The transverse-field Ising model on a 12-site fragment of the kagome lattice, at Γ = 3

With Pauli matrices on 12 sites, H = C − Γ Σ Xᵢ and C = Σ J ZᵢZⱼ over 16 bonds:
J = 2 on 2–6, 6–8
J = 1 on 1–4, 1–5, 2–3, 3–4, 3–7, 4–5, 7–9, 8–9, 9–10, 10–11, 10–12, 11–12
J = −1 on 4–7, 7–10
Bound the lowest energy E₀.

Bounds are rounded outwards (lower ones down, upper ones up), and the values g(b) are rounded down before they are summed. Errors come from the printed bounds.

C is least, −14, in 18 configurations, such as {2,4,7,8,10} down, which frustrates 1–5, 11–12. So −14 − 12×3 = −50 ≤ E₀ ≤ −36, the energy with every X = 1. Give each site half of its bonds' energy, of size at most ½Σ|J|. Xᵢ anticommutes with that, so E₀ ≥ −4×√(3² + 1²) − 4×√(3² + 1.5²) − 4×√(3² + 2²) ≥ −40.488.

No off-diagonal element is positive, so E₀ ≥ min Hψ/ψ over configurations, for any ψ > 0 (Barta). Take ψ = r^(C/2) with r = 0.8502. If flipping site i raises C by 2bᵢ, then Hψ/ψ = Σ g(bᵢ) with g(b) = −b/2 − 3×0.8502ᵇ, which is at least −3.568 at b = 4, −3.344 at 3, −3.169 at 2, −3.051 at 1, −3 at 0, −3.029 at −1, −3.151 at −2, −3.382 at −3, −3.742 at −4. The worst configuration at each value of C:
C | configurations | down spins of the worst | Hψ/ψ
−14 | 18 | {2,4,7,8,10} | 4g(4) + 4g(3) + 4g(0) ≥ −39.648
−10 | 66 | {1,3,5,6,9} | 3g(4) + 4g(3) + 3g(0) + 2g(−2) ≥ −39.382
−8 | 216 | {2,4,7,10} | 3g(4) + 2g(3) + g(1) + 5g(0) + g(−3) ≥ −38.825
−6 | 326 | {2,4,7,8} | 2g(4) + 3g(3) + g(2) + g(1) + 2g(0) + 2g(−2) + g(−4) ≥ −39.432
−4 | 432 | {1,3,5,6} | 2g(4) + 2g(3) + g(2) + g(1) + 2g(0) + 3g(−2) + g(−3) ≥ −38.879
−2 | 630 | {4,7,10} | 3g(4) + 2g(1) + 4g(0) + 2g(−3) + g(−4) ≥ −39.312
0 | 720 | {2,4,7} | g(4) + 2g(3) + g(2) + 3g(0) + g(−1) + 2g(−2) + g(−3) + g(−4) ≥ −38.88
2 | 590 | {2,7,8} | g(4) + 2g(3) + 2g(1) + g(0) + 4g(−2) + 2g(−4) ≥ −39.446
4 | 512 | {1,3,5} | g(4) + g(3) + g(2) + 2g(0) + g(−1) + 3g(−2) + 2g(−3) + g(−4) ≥ −39.069
6 | 318 | {4,7} | g(4) + g(2) + g(1) + 2g(0) + g(−1) + 2g(−2) + 2g(−3) + 2g(−4) ≥ −39.367
8 | 152 | {2,7} | g(3) + g(1) + 2g(0) + g(−1) + 4g(−2) + g(−3) + 2g(−4) ≥ −38.894
10 | 90 | {1,4,5,7} | g(2) + g(1) + g(0) + g(−1) + 4g(−2) + 2g(−3) + 2g(−4) ≥ −39.101
12 | 16 | {1,3,4,5} | g(1) + g(0) + g(−1) + 5g(−2) + 2g(−3) + 2g(−4) ≥ −39.083
14 | 10 | {7} | g(0) + 2g(−1) + 4g(−2) + 2g(−3) + 3g(−4) ≥ −39.652
So Barta's bound is E₀ ≥ −39.652.

The eigenvector certifies −37.87937 ≤ E₀ ≤ −37.87936. It has mean X ≈ 0.94, and weight ≈ 0.048 on the 18 minima of C. Optimized Barta and Rayleigh bounds, with sizes counted after symmetry, and errors from that upper end relative to the 1.87936 that it gains below −36:
  log ψ ∝ C (1 parameter): −39.646 (94%) and −37.839 (2.1%)
  a weight per bond (7 parameters): −39.104 (65%) and −37.847 (1.7%)
  + ZᵢZⱼ at distance 2 (16 parameters, 0.2 s): −38.301 (22%) and −37.8770 (0.13%)
  + all ZᵢZⱼ (26 parameters, 0.2 s): −38.018 (7.4%) and −37.87905 (0.016%)
  + any function of each bᵢ (31 parameters, 0.3 s): −37.940 (3.2%) and −37.87926 (<0.01%)
Minimizing ⟨H⟩ subject only to ⟨O†O⟩ ≥ 0 needs no enumeration. It gives −37.957 (4.1%; 84 moments) with O spanned by 1 and single Paulis, −37.957 (4.1%; 178 moments) with bond ZZ too and −37.8813 (0.10%; 1063 moments, 1 s) with all bond strings.

The two simple lower bounds at other fields, each retuned, with wC shared out among the sites and the rest bounded by C's minimum:
Γ | w | anticommutation ≥ | r | Barta ≥ | E₀ ≤
0.25 | 0.2 | −15.93 | 0.46 | −15.15 | −14.81
1 | 0.8 | −21.72 | 0.673 | −20.04 | −18.55
10 | 1 | −121.44 | 0.9511 | −121.16 | −120.55